Lowest level of a polyomino of 16 squares with hard, attractive and free walls

· A B · ·
· C D E F
G H I J ·
K L M N ·
· O · P ·

In the union of these 16 unit squares, a particle has the energy ∫|∇ψ|² + ∮αψ², so that ∂ψ/∂n + αψ = 0 on the boundary. Here α = 0 (free, or Neumann) along the right of F; α = −1.5 along the bottom of O, the right of B and the right of JNP; and α = ∞ (hard, ψ = 0) on every other wall. Bound the lowest eigenvalue λ, in the continuum, and decide its sign. Which shared edges matter most to the lower bound?

Bounds are rounded outwards (lower ones down, upper ones up). Gaps and losses come from the printed numbers.

Along a straight run of squares, the energy per unit probability is at least the lowest level of an interval with the same length and end coefficients.

direction | runs | length | α at the ends | level ≥
along x | AB | 2 | −1.5, ∞ | −2.228
along x | CDEF | 4 | 0, ∞ | 0.154
along x | GHIJ, KLMN | 4 | −1.5, ∞ | −2.250
along x | O | 1 | ∞, ∞ | 9.869
along x | P | 1 | −1.5, ∞ | −1.659
along y | ACHLO | 5 | −1.5, ∞ | −2.250
along y | BDIM, EJNP | 4 | ∞, ∞ | 0.616
along y | F | 1 | ∞, ∞ | 9.869
along y | GK | 2 | ∞, ∞ | 2.467

No square's two runs are cheaper than H's, so slicing gives λ ≥ −4.5.

From above, try a piecewise bilinear ψ with these corner values:

 ·  0  0  0  ·  ·
 ·  0  0  0  0  0
 0  0  1  3  0  0
 0  0  1  4 20  ·
 0  0  0  0 19  ·
 ·  0  0  0  0  ·

Summed over A to P, ∫|∇ψ|² = (0 + 0 + 4 + 34 + 36 + 0 + 0 + 6 + 40 + 1276 + 0 + 4 + 60 + 1884 + 0 + 1444)/6 = 798 and ∫ψ² = (0 + 0 + 4 + 52 + 36 + 0 + 0 + 12 + 202 + 2188 + 0 + 4 + 84 + 5100 + 0 + 1444)/36 = 507/2. The integral of ψ² is 634 where α = −1.5. So λ ≤ −102/169 ≤ −0.6035.

Hersch's method gives each shared edge its own number p, and adds p∫ψ² over that edge to the energy on one side and −p∫ψ² on the other, which changes nothing in total. Each square then separates into intervals with these Robin coefficients at their ends (α at walls), and λ is at least the lowest square's level. The table gives each interval's two coefficients and its ground state, with rounded constants and coordinates measured within the square, and adds up the exact levels, each rounded down.

square | x ends: ground state | y ends: ground state | level ≥
A | (∞, −1.4): sinh(1.14x) | (−1, ∞): (1−y) | −1.301
B | (1.4, −1.5): cosh(1.51x + 1.7) | (−0.6, ∞): sin(1.05(1−y)) | −2.267 + 1.108 = −1.159
C | (∞, −1.4): sinh(1.14x) | (−0.5, 1): 1 + 1.00(1−y) | −1.301
D | (1.4, −1.1): sinh(1.07x + 1.0) | (−0.5, 0.6): sinh(0.440(1−y) + 0.94) | −1.135 − 0.194 = −1.329
E | (1.1, 3.3): sin(1.68(1−x) + 0.47) | (−2.1, ∞): sinh(2.03(1−y)) | 2.821 − 4.116 = −1.295
F | (−3.3, 0): cosh(3.31(1−x)) | (∞, ∞): sin(πy) | −10.949 + 9.869 = −1.080
G | (∞, −2.2): sinh(2.14x) | (0.5, ∞): sin(1.84(1−y)) | −4.580 + 3.373 = −1.207
H | (2.2, −1.5): sinh(1.47x + 0.81) | (0.5, 0.5): cos(0.960y − 0.48) | −2.157 + 0.921 = −1.236
I | (1.5, −1.2): sinh(1.17x + 1.0) | (−0.2, 0.5): cos(0.426y + 0.44) | −1.374 + 0.181 = −1.193
J | (1.2, −1.5): cosh(1.52x + 1.1) | (−0.1, 2.1): sin(1.02(1−y) + 0.45) | −2.302 + 1.041 = −1.261
K | (∞, −1.7): sinh(1.55x) | (∞, −0.5): sin(1.17y) | −2.418 + 1.358 = −1.060
L | (1.7, −1.4): sinh(1.38x + 1.1) | (3.3, −0.5): sin(0.764y + 0.23) | −1.910 + 0.583 = −1.327
M | (1.4, −2): cosh(2.01x + 0.86) | (∞, 0.2): sin(1.69y) | −4.052 + 2.851 = −1.201
N | (2, −1.5): sinh(1.48x + 0.95) | (0.9, 0.1): cos(0.898y − 0.79) | −2.181 + 0.805 = −1.376
O | (∞, ∞): sin(πx) | (−1.5, −3.3): cosh(3.32y − 0.49) | 9.869 − 11.041 = −1.172
P | (∞, −1.5): sinh(1.29x) | (∞, −0.9): sin(0.542y) | −1.659 + 0.294 = −1.365

Hence λ ≥ −1.376, set by N. Subdividing tightens this. Each row below uses the optimal p on its grid for the lower bound, and Rayleigh–Ritz with piecewise biquadratic functions for the upper one. The best trial state's kinetic energy is 3.46. Graded parts grow as 1:3:5:… from both ends.

parts per side | numbers p | functions | lower | upper | gap/kinetic energy | time
1 | 21 | 51 | −1.323 | −1.056 | 7.7% | 8 ms
2 equal | 106 | 233 | −1.270 | −1.107 | 4.7% | 20 ms
4 graded | 468 | 981 | −1.211 | −1.139 | 2.1% | 60 ms
8 graded | 1960 | 4013 | −1.182 | −1.151 | 0.90% | 0.3 s
16 graded | 8016 | 16221 | −1.169 | −1.156 | 0.38% | 1.0 s

The attraction pulls λ below zero, which the bilinear trial state is the first to prove.

The undivided squares give −1.323 with optimal p. Here one edge at a time is held at p = 0, a plain Neumann cut, and the others are re-optimized.

edge | size of its best p | λ ≥ | loss
E–J | 2.10 | −1.893 | 0.570
N–P | 0.89 | −1.773 | 0.450
M–N | 2.01 | −1.531 | 0.208
J–N | 0.15 | −1.431 | 0.108
I–J | 1.29 | −1.422 | 0.099
E–F | 3.34 | −1.380 | 0.057
D–E | 1.07 | −1.348 | 0.025
H–I | 1.55 | −1.333 | 0.010
D–I | 0.56 | −1.328 | 0.005
C–D | 1.39 | −1.327 | 0.004
B–D | 0.66 | −1.327 | 0.004
L–M | 1.38 | −1.326 | 0.003
L–O | 3.32 | −1.324 | 0.001
I–M | 0.15 | −1.324 | 0.001

No other edge costs more than the last row. The largest p, 3.34 at E–F, isn't the most needed: its two squares hold 1.0% of the best trial state, and those of E–J hold 31%.